A Bose mixture of 4 + 3 particles with masses 1 and 2

In the 3D continuum (ħ = 1), 4 bosons A of mass 1 and 3 bosons B of mass 2 attract through −g/r, with g = 1 for AA, 1 for BB and 4 for AB. Bound the lowest energy E at zero total momentum.

Final and intermediate bounds are rounded outwards (lower ones down, upper ones up). Gaps come from the printed bounds.

1. Sharing the kinetic energy. Give like pairs k = (pᵢ − pⱼ)/2, and unlike ones, with i in A, k = xpᵢ − ypⱼ, where x + y = 1. Each k is conjugate to its pair's separation, so if the kinetic energy is Σ ak², H is a sum of hydrogen atoms, each at least −g²/(4a). Let S and S′ be each species' sum of p², and ±Q its total momentum. Then Σ k² is (4S − Q²)/4 over AA, (3S′ − Q²)/4 over BB, and 3x²S + 4y²S′ + 2xyQ² over AB. Matching the kinetic energy fixes the three a. The best x below comes from a scan.
x = 1/2: (17/49)(4S − Q²)/4 + (3/49)(3S′ − Q²)/4 + (10/49)(3S/4 + S′ + Q²/2) = S/2 + S′/4,
so E ≥ −(6·1²/(17/49) + 3·1²/(3/49) + 12·4²/(10/49))/4 = −85603/340 ≥ −251.8.
x = 2/3: 0.2(4S − Q²)/4 + 0.2(3S′ − Q²)/4 + 0.225(4S/3 + 4S′/9 + 4Q²/9) = S/2 + S′/4,
so E ≥ −(6·1²/0.2 + 3·1²/0.2 + 12·4²/0.225)/4 = −2695/12 ≥ −224.6.
x = 3/4: (17/169)(4S − Q²)/4 + (43/169)(3S′ − Q²)/4 + (40/169)(27S/16 + S′/4 + 3Q²/8) = S/2 + S′/4,
so E ≥ −(6·1²/(17/169) + 3·1²/(43/169) + 12·4²/(40/169))/4 ≥ −220.7.

2. Local energy. For ψ > 0, E is at least the least Hψ/ψ (Barta). Take a product of e^(−cr) over pairs, with c = μg and μ the reduced mass. Every 1/r cancels, each pair leaves −c²/(2μ), and each angle leaves −w cos θ, with w the product of the corner's two c over its mass. Maximize each triangle's three angles together. With unit vectors eᵢ along the opposite sides, taken round the triangle, Σ wᵢ cos θᵢ = w₁w₂w₃(Σ 1/wᵢ² − |Σ eᵢ/wᵢ|²)/2. Drop the square, unless one 1/w outweighs the other two: then the maximum is on a line, the two larger w less the smallest. Here c = 1/2 for AA, 1 for BB and 8/3 for AB, and the pairs leave −6·(1/4) − 3·(1/2) − 12·(16/3) = −67.
Four triangles AAA: w = 1/4, 1/4, 1/4 give at most 3·(1/4)/2 = 0.375
18 triangles AAB: w = 4/3, 4/3, 32/9 give at most ((32/9)·(4/3)/(4/3) + (32/9)·(4/3)/(4/3) + (4/3)·(4/3)/(32/9))/2 ≤ 3.806
Twelve triangles ABB: w = 64/9, 4/3, 4/3 give at most ((64/9)·(4/3)/(4/3) + (64/9)·(4/3)/(4/3) + (4/3)·(4/3)/(64/9))/2 ≤ 7.237
One triangle BBB: w = 1/2, 1/2, 1/2 give at most 3·(1/2)/2 = 0.75
So E ≥ −67 − 4·0.375 − 18·3.806 − 12·7.237 − 0.75 ≥ −224.7.

3. Product states. Any state bounds E from above, by −V²/(4T) after the best dilation, where V is its attraction and T its kinetic energy less the centre of mass's. N particles of mass m add N(1/m − 1/10)⟨p²⟩/2 to T. Clouds from e^(−ar) and e^(−br) have ⟨1/r₁₂⟩ = ab(a² + 3ab + b²)/(a + b)³, which is 5a/8 at a = b. For e^(−ar²/2) and e^(−br²/2) it's 2√(ab/(π(a + b))). T is 1.8 of an A's ⟨p²⟩ plus 0.6 of a B's.
With A in e^(−5r) and B in e^(−7r), T = 1.8·25 + 0.6·49 = 74.4 and V = 6·5·5/8 + 3·5·7/8 + 48·5·7·(5² + 3·5·7 + 7²)/12³ ≥ 205.90. So E ≤ −205.90²/(4·74.4) ≤ −142.4.
With A in e^(−2r²) and B in e^(−7r²/2), T = 1.5·(1.8·4 + 0.6·7) = 17.1 and V = (2/√π)(6·√2 + 3·√(7/2) + 48·√(28/11)) ≥ 102.32. So E ≤ −102.32²/(4·17.1) ≤ −153.0.

Result: −220.7 ≤ E ≤ −153.0. Relative to the trial state's total binding, 153.0, the gaps are 64.6% (shared kinetic energy at x = 1/2), 46.8% (shared kinetic energy at x = 2/3), 44.2% (shared kinetic energy at x = 3/4) and 46.9% (local energy). Alone, each species' energy is at least −N²(N − 1)mg²/16 (Hall–Post), or −3 − 9/4 in all, so mixing gains at least 147.7.

Second case. 4 bosons A of mass 1 and 3 bosons B of mass 2 attract through −g/r, with g = 4 for AA, 1 for BB and 2 for AB.

1. Sharing the kinetic energy.
x = 1/2: (17/49)(4S − Q²)/4 + (3/49)(3S′ − Q²)/4 + (10/49)(3S/4 + S′ + Q²/2) = S/2 + S′/4,
so E ≥ −(6·4²/(17/49) + 3·1²/(3/49) + 12·2²/(10/49))/4 = −47677/340 ≥ −140.3.
x = 2/3: 0.2(4S − Q²)/4 + 0.2(3S′ − Q²)/4 + 0.225(4S/3 + 4S′/9 + 4Q²/9) = S/2 + S′/4,
so E ≥ −(6·4²/0.2 + 3·1²/0.2 + 12·2²/0.225)/4 = −2125/12 ≥ −177.1.
x = 0.52: (839/2523)(4S − Q²)/4 + (67/841)(3S′ − Q²)/4 + (3125/15138)(0.8112S + 0.9216S′ + 0.4992Q²) = S/2 + S′/4,
so E ≥ −(6·4²/(839/2523) + 3·1²/(67/841) + 12·2²/(3125/15138))/4 ≥ −139.8.

2. Local energy. Here c = 2 for AA, 1 for BB and 4/3 for AB, and the pairs leave −6·4 − 3·(1/2) − 12·(4/3) = −83/2.
Four triangles AAA: w = 4, 4, 4 give at most 3·4/2 = 6
18 triangles AAB: w = 8/3, 8/3, 8/9 give at most 8/3 + 8/3 − 8/9 ≤ 4.445
Twelve triangles ABB: w = 16/9, 2/3, 2/3 give at most ((16/9)·(2/3)/(2/3) + (16/9)·(2/3)/(2/3) + (2/3)·(2/3)/(16/9))/2 ≤ 1.903
One triangle BBB: w = 1/2, 1/2, 1/2 give at most 3·(1/2)/2 = 0.75
So E ≥ −83/2 − 4·6 − 18·4.445 − 12·1.903 − 0.75 ≥ −169.1.

3. Product states. T is 1.8 of an A's ⟨p²⟩ plus 0.6 of a B's.
With A in e^(−7r) and B in e^(−8r), T = 1.8·49 + 0.6·64 = 126.6 and V = 24·5·7/8 + 3·5·8/8 + 24·7·8·(7² + 3·7·8 + 8²)/15³ ≥ 231.90. So E ≤ −231.90²/(4·126.6) ≤ −106.1.
With A in e^(−5r²/2) and B in e^(−3r²), T = 1.5·(1.8·5 + 0.6·6) = 18.9 and V = (2/√π)(24·√(5/2) + 3·√3 + 24·√(30/11)) ≥ 93.405. So E ≤ −93.405²/(4·18.9) ≤ −115.4.

Result: −139.8 ≤ E ≤ −115.4. Relative to the trial state's total binding, 115.4, the gaps are 21.6% (shared kinetic energy at x = 1/2), 53.5% (shared kinetic energy at x = 2/3), 21.1% (shared kinetic energy at x = 0.52) and 46.5% (local energy). Alone, each species' energy is at least −N²(N − 1)mg²/16 (Hall–Post), or −48 − 9/4 in all, so mixing gains at least 65.1.

Third case. 4 bosons A of mass 1 and 3 bosons B of mass 2 attract through −g/r, with g = 2 for AA, 3 for BB and 4 for AB.

1. Sharing the kinetic energy.
x = 1/2: (17/49)(4S − Q²)/4 + (3/49)(3S′ − Q²)/4 + (10/49)(3S/4 + S′ + Q²/2) = S/2 + S′/4,
so E ≥ −(6·2²/(17/49) + 3·3²/(3/49) + 12·4²/(10/49))/4 ≥ −362.8.
x = 2/3: 0.2(4S − Q²)/4 + 0.2(3S′ − Q²)/4 + 0.225(4S/3 + 4S′/9 + 4Q²/9) = S/2 + S′/4,
so E ≥ −(6·2²/0.2 + 3·3²/0.2 + 12·4²/0.225)/4 = −3325/12 ≥ −277.1.
x = 0.7: (59/363)(4S − Q²)/4 + (27/121)(3S′ − Q²)/4 + (250/1089)(1.47S + 0.36S′ + 0.42Q²) = S/2 + S′/4,
so E ≥ −(6·2²/(59/363) + 3·3²/(27/121) + 12·4²/(250/1089))/4 ≥ −276.3.

2. Local energy. Here c = 1 for AA, 3 for BB and 8/3 for AB, and the pairs leave −6 − 3·(9/2) − 12·(16/3) = −167/2.
Four triangles AAA: w = 1, 1, 1 give at most 3·1/2 = 1.5
18 triangles AAB: w = 8/3, 8/3, 32/9 give at most ((32/9)·(8/3)/(8/3) + (32/9)·(8/3)/(8/3) + (8/3)·(8/3)/(32/9))/2 ≤ 4.556
Twelve triangles ABB: w = 64/9, 4, 4 give at most ((64/9)·4/4 + (64/9)·4/4 + 4·4/(64/9))/2 ≤ 8.237
One triangle BBB: w = 9/2, 9/2, 9/2 give at most 3·(9/2)/2 = 6.75
So E ≥ −167/2 − 4·1.5 − 18·4.556 − 12·8.237 − 6.75 ≥ −277.2.

3. Product states. T is 1.8 of an A's ⟨p²⟩ plus 0.6 of a B's.
With A in e^(−2r) and B in e^(−3r), T = 1.8·4 + 0.6·9 = 12.6 and V = 12·5·2/8 + 9·5·3/8 + 48·2·3·(2² + 3·2·3 + 3²)/5³ ≥ 103.29. So E ≤ −103.29²/(4·12.6) ≤ −211.6.
With A in e^(−r²/2) and B in e^(−r²), T = 1.5·(1.8 + 0.6·2) = 9/2 and V = (2/√π)(12·√(1/2) + 9·√1 + 48·√(2/3)) ≥ 63.953. So E ≤ −63.953²/(4·(9/2)) ≤ −227.2.

Result: −276.3 ≤ E ≤ −227.2. Relative to the trial state's total binding, 227.2, the gaps are 59.7% (shared kinetic energy at x = 1/2), 22.0% (shared kinetic energy at x = 2/3), 21.6% (shared kinetic energy at x = 0.7) and 22.0% (local energy). Alone, each species' energy is at least −N²(N − 1)mg²/16 (Hall–Post), or −12 − 81/4 in all, so mixing gains at least 194.9.